Stability against breakup of charges (+2, +2, −1, −2) of masses (5, 2, 1, 1) in a plane

Four point charges move in a continuous plane, with H = Σ pᵢ²/2mᵢ + Σᵢ<ⱼ qᵢqⱼ/rᵢⱼ and ħ = 1. Particles 1 to 4 have charges +2, +2, −1, −2 and masses 5, 2, 1, 1. E is the bottom of the spectrum, at zero total momentum. Labels such as 13 name groups of particles. Is there a bound state, and by how much?

All bounds are rounded outwards (lower ones down, upper ones up), with T and the required −V rounded up. Percentages come from the printed numbers and, except the first trial function's, are rounded down.

By the HVZ theorem the continuum starts at the lowest breakup into two fragments. A trial energy proves binding only against lower bounds on those. A fragment with no attraction counts as 0, and a pair with attraction −g/r and ν = 1/mᵢ + 1/mⱼ has −2g²/ν. Triples are bounded below by a verified local energy (Barta) or by their pairs. Upper bounds come from Gaussians or from their own breakups. Rounded outwards:
13: g = 2, ν = 1.2, energy [−6.667, −6.666]
14: g = 4, ν = 1.2, energy [−26.667, −26.666]
23: g = 2, ν = 1.5, energy [−5.334, −5.333]
24: g = 4, ν = 1.5, energy [−21.334, −21.333]
123: [−6.680, −6.666], not shown to be below its pair 13
124: [−28.489, −28.247], at least 5.9% below its pair 14
134: [−26.752, −26.666], not shown to be below its pair 14
234: [−21.378, −21.333], not shown to be below its pair 24

The breakups are:
fragments | their charges | energy
14 + 23 | 0, +1 | [−32.001, −31.999]
124 + 3 | +2, −1 | [−28.489, −28.247]
13 + 24 | +1, 0 | [−28.001, −27.999]
134 + 2 | −1, +2 | [−26.752, −26.666]
234 + 1 | −1, +2 | [−21.378, −21.333]
123 + 4 | +3, −2 | [−6.680, −6.666]
12 + 34 | +4, −3 | 0
The lowest is 14 + 23.

A first trial function is exp(−Σ aᵢⱼrᵢⱼ²), with a₁₃ = 0.035, a₁₄ = 17, a₂₃ = 2.8, a₂₄ = 0.075 and the rest zero. Its kinetic energy is Σaν ≈ (0.035 × 1.2 + 17 × 1.2 + 2.8 × 1.5 + 0.075 × 1.5) ≈ 24.8. Each ⟨1/r⟩ is √(2π/Ω), where Ω is the pair's resistance in a network of conductances aᵢⱼ: Ω₁₂ = 9.154, Ω₁₃ = 9.282, Ω₁₄ = 0.05874, Ω₂₃ = 0.3541, Ω₂₄ = 9.133, Ω₃₄ = 9.262. The potential energy is 4 × 0.8285 − 2 × 0.8228 − 4 × 10.34 − 2 × 4.212 − 4 × 0.8294 + 2 × 0.8236 ≈ −49.8. The total, about −25.0, is 22% short of −32.001.

Sums of such Gaussians, with every aᵢⱼ locally optimized as a random search adds terms, under a growing cap on their widths, give in ball arithmetic the upper bounds U. Margins are relative, and rounded down.
Gaussians | U | margin below −32.001 | seconds
1 | −25.1 | −21.6% | 0.1
3 | −30.3 | −5.32% | 0.2
8 | −31.8 | −0.629% | 0.5
20 | −33.995 | 6.23% | 1.1
60 | −34.323 | 7.25% | 2.7
200 | −34.361 | 7.37% | 11

U first passes −32.001 with 20 Gaussians. The system is bound, by at least 2.36. A separate splitting of H into triples gives E ≥ −38.79, so the binding energy is at most 6.80.

In the last trial state (⟨1/r⟩ is rounded so as to raise the energy, and ⟨r⟩ is uncertified):
pairs | qᵢqⱼ | ⟨1/r⟩ | ⟨r⟩ | ⟨r⟩ of the pair alone
12 | +4 | 3.9820 | 0.361 | –
13 | −2 | 4.8618 | 0.396 | 0.300
14 | −4 | 11.267 | 0.190 | 0.150
23 | −2 | 5.0099 | 0.378 | 0.375
24 | −4 | 6.8634 | 0.313 | 0.188
34 | +2 | 3.8082 | 0.431 | –
Its potential energy is thus V ≤ −68.720, and its kinetic energy is found to be T ≤ 19.896/m₁ + 9.3158/m₂ + 4.4971/m₃ + 21.229/m₄. For other masses the same state, best dilated, gives E ≤ −V²/(4T). That proves binding if it's below each breakup whose fragments don't have opposite charges, since a 1/r tail binds any that do. For example:
change | T | E ≤ | those breakups ≥ | verdict
m₁ × 0.8 | 35.358 | −33.39 | −30.94 (14 + 23) | bound
m₁ × 1.25 | 33.568 | −35.17 | −32.92 (14 + 23) | bound
m₂ × 0.8 | 35.528 | −33.23 | −31.59 (14 + 23) | bound
m₂ × 1.25 | 33.432 | −35.31 | −32.39 (14 + 23) | bound
m₃ × 0.8 | 35.488 | −33.26 | −31.24 (14 + 23) | bound
m₃ × 1.25 | 33.464 | −35.27 | −32.83 (14 + 23) | bound
m₄ × 0.8 | 39.671 | −29.76 | −27.41 (14 + 23) | bound
m₄ × 1.25 | 30.118 | −39.19 | −37.34 (14 + 23) | bound
At the original masses it's enough that −V ≥ 66.323 > √(4 × 34.364 × 32.001). The repulsions add up to at most 23.55 and can only raise thresholds, so they could all be 10% stronger.